Bounds on BeLiH⁶⁺ (line with spacings R and 3R/2, R = 1 bohr) carried over from other molecules

Two electrons move in the continuum around fixed nuclei: Li, Be and H lie on a line in that order, with spacings R and 3R/2, where R = 1. In atomic units Ĥ = h₁ + h₂ + 1/r₁₂, with h = −∇²/2 − 3/r_Li − 4/r_Be − 1/r_H. Energies omit the nuclear repulsion, 12/1 + 4/1.5 + 3/2.5 ≈ 15.867. The point group is C∞v, of whose rotations about the z axis only multiples of 45° are used to sort the states. How well do certified results for other charges and sizes bound the energy E of its lowest singlet and triplet, with no new integral?

Bounds are rounded outwards (lower ones down, upper ones up), with L/κ and its weighted sum rounded down and the cost of missing charge up. Percentages come from the printed numbers.

Let another molecule have the certified lower bound L, and fit on some of these centres when enlarged κ times. Scaling gives κT − ΣZ/r + 1/r₁₂ ≥ L/κ with its charges Z, where T is the kinetic energy. From a library of solved molecules of comparable charge and size, a linear program picks some, with weights w that use no more repulsion than Ĥ has (Σw ≤ 1), and leave a share t = 1 − Σwκ ≥ 0 of T. If charges totalling z are missing once w is rounded down, they and tT are bounded like a hydrogenic atom, which costs z²/t for singlets and 5z²/(8t) for triplets. Then E is at least Σ wL/κ less that cost. Each row names a molecule, its charges and the centres that it is put on, and κ is the first two centres' distance here over that in the molecule (rounded up if irrational).

singlets of diatomics | L | κ | Z at Li | Z at Be | Z at H | L/κ | w
Li₂⁴⁺ (3, 3) on Li, Be | −13.512 | 1/1.25 = 0.8 | 3 | 3 | 0 | −16.890 | 0.2
Be₂⁶⁺ (4, 4) on Li, Be | −23.854 | 1/1 = 1 | 4 | 4 | 0 | −23.854 | 0.6
B₂⁸⁺ (5, 5) on Be, H | −32.327 | 1.5/1.25 = 1.2 | 0 | 5 | 5 | −26.940 | 0.2
weighted sum |  | 1 | 3 | 4 | 1 | −23.0784 | 1

No charge is missing, so E ≥ −23.0784.

singlets of up to three centres | L | κ | Z at Li | Z at Be | Z at H | L/κ | w
LiHeH⁴⁺ (2, 3, 1) on Li, Be, H | −11.739 | 1/1.25 = 0.8 | 2 | 3 | 1 | −14.674 | 0.5
BeHe₂⁶⁺ (2, 4, 2) on Li, Be, H | −20.395 | 1/1 = 1 | 2 | 4 | 2 | −20.395 | 0.193
BeLiHe⁷⁺ (3, 4, 2) on Li, Be, H | −25.045 | 1/0.8 = 1.25 | 3 | 4 | 2 | −20.036 | 0.056
CB⁹⁺ (6, 5) on Be, Li | −51.191 | 1/0.6 = 5/3 | 5 | 6 | 0 | −30.715 | 0.056
C₂¹⁰⁺ (6, 6) on Li, Be | −50.861 | 1/0.8 = 1.25 | 6 | 6 | 0 | −40.689 | 0.193
weighted sum |  | 11971/12000 | 2.992 | 3.99 | 0.998 | −21.9683 | 0.998

With z = 0.008 + 0.01 + 0.002 and t = 29/12000, E ≥ −21.9683 − 0.1656 = −22.1339. From above, the library's best singlet trial function for this shape, that of BLiH⁷⁺ (3, 5, 1) on Li, Be, H, with κ = 1.25, has T ≤ 21.405, 1/r₁₂ ≤ 2.715 and Σ1/r ≥ 2.810 at Li, 9.112 at Be and 1.602 at H, so E ≤ 21.405/1.25² + (2.715 − 3·2.810 − 4·9.112 − 1.602)/1.25 ≤ −21.312.

triplets of diatomics | L | κ | Z at Li | Z at Be | Z at H | L/κ | w
LiHe³⁺ (3, 2) on Be, H | −8.111 | 1.5/2.5 = 0.6 | 0 | 3 | 2 | −13.519 | 0.007
Li₂⁴⁺ (3, 3) on Li, Be | −12.860 | 1/1.25 = 0.8 | 3 | 3 | 0 | −16.075 | 0.38
Be₂⁶⁺ (4, 4) on Li, Be | −22.842 | 1/1 = 1 | 4 | 4 | 0 | −22.842 | 0.444
B₂⁸⁺ (5, 5) on Li, H | −29.508 | 2.5/2 = 1.25 | 5 | 0 | 5 | −23.607 | 0.015
NC¹¹⁺ (7, 6) on Be, H | −54.574 | 1.5/1 = 1.5 | 0 | 7 | 6 | −36.383 | 0.15
weighted sum |  | 0.99595 | 2.991 | 3.987 | 0.989 | −22.1566 | 0.996

With z = 0.009 + 0.013 + 0.011 and t = 0.00405, E ≥ −22.1566 − 0.1681 = −22.3247.

triplets of up to three centres | L | κ | Z at Li | Z at Be | Z at H | L/κ | w
BeHe₂⁶⁺ (2, 4, 2) on Li, Be, H | −16.701 | 1/1 = 1 | 2 | 4 | 2 | −16.701 | 0.5
Be₂⁶⁺ (4, 4) on Li, Be | −22.842 | 1/1 = 1 | 4 | 4 | 0 | −22.842 | 0.5
weighted sum |  | 1 | 3 | 4 | 1 | −19.7715 | 1

No charge is missing, so E ≥ −19.7715. From above, the library's best triplet trial function for this shape, that of BLiH⁷⁺ (3, 5, 1) on Li, Be, H, with κ = 1.25, has T ≤ 19.562, 1/r₁₂ ≤ 1.229 and Σ1/r ≥ 4.564 at Li, 6.432 at Be and 1.363 at H, so E ≤ 19.562/1.25² + (1.229 − 3·4.564 − 4·6.432 − 1.363)/1.25 ≤ −19.123.

Solving this system directly shows the losses. In brackets is each bound's distance from the direct upper bound, relative to the ionization energy (the ion's ground energy, from a separate trial function, less this level's upper bound: −11.794 + 21.422 = 9.628 for ¹Σ⁺, −11.794 + 19.276 = 7.482 for ³Σ⁺):

spin | direct enclosure | direct, without electron repulsion | carried lower bounds | carried upper bound
singlet | [−21.4222729, −21.4222253] | −23.594 (23%) | −23.0784 (17%), −22.1339 (7.4%) | −21.312 (1.1%)
triplet | [−19.2767171, −19.2766777] | −20.288 (14%) | −22.3247 (41%), −19.7715 (6.6%) | −19.123 (2.1%)

The carried bounds alone put the triplet at least 1.5405 above the singlet.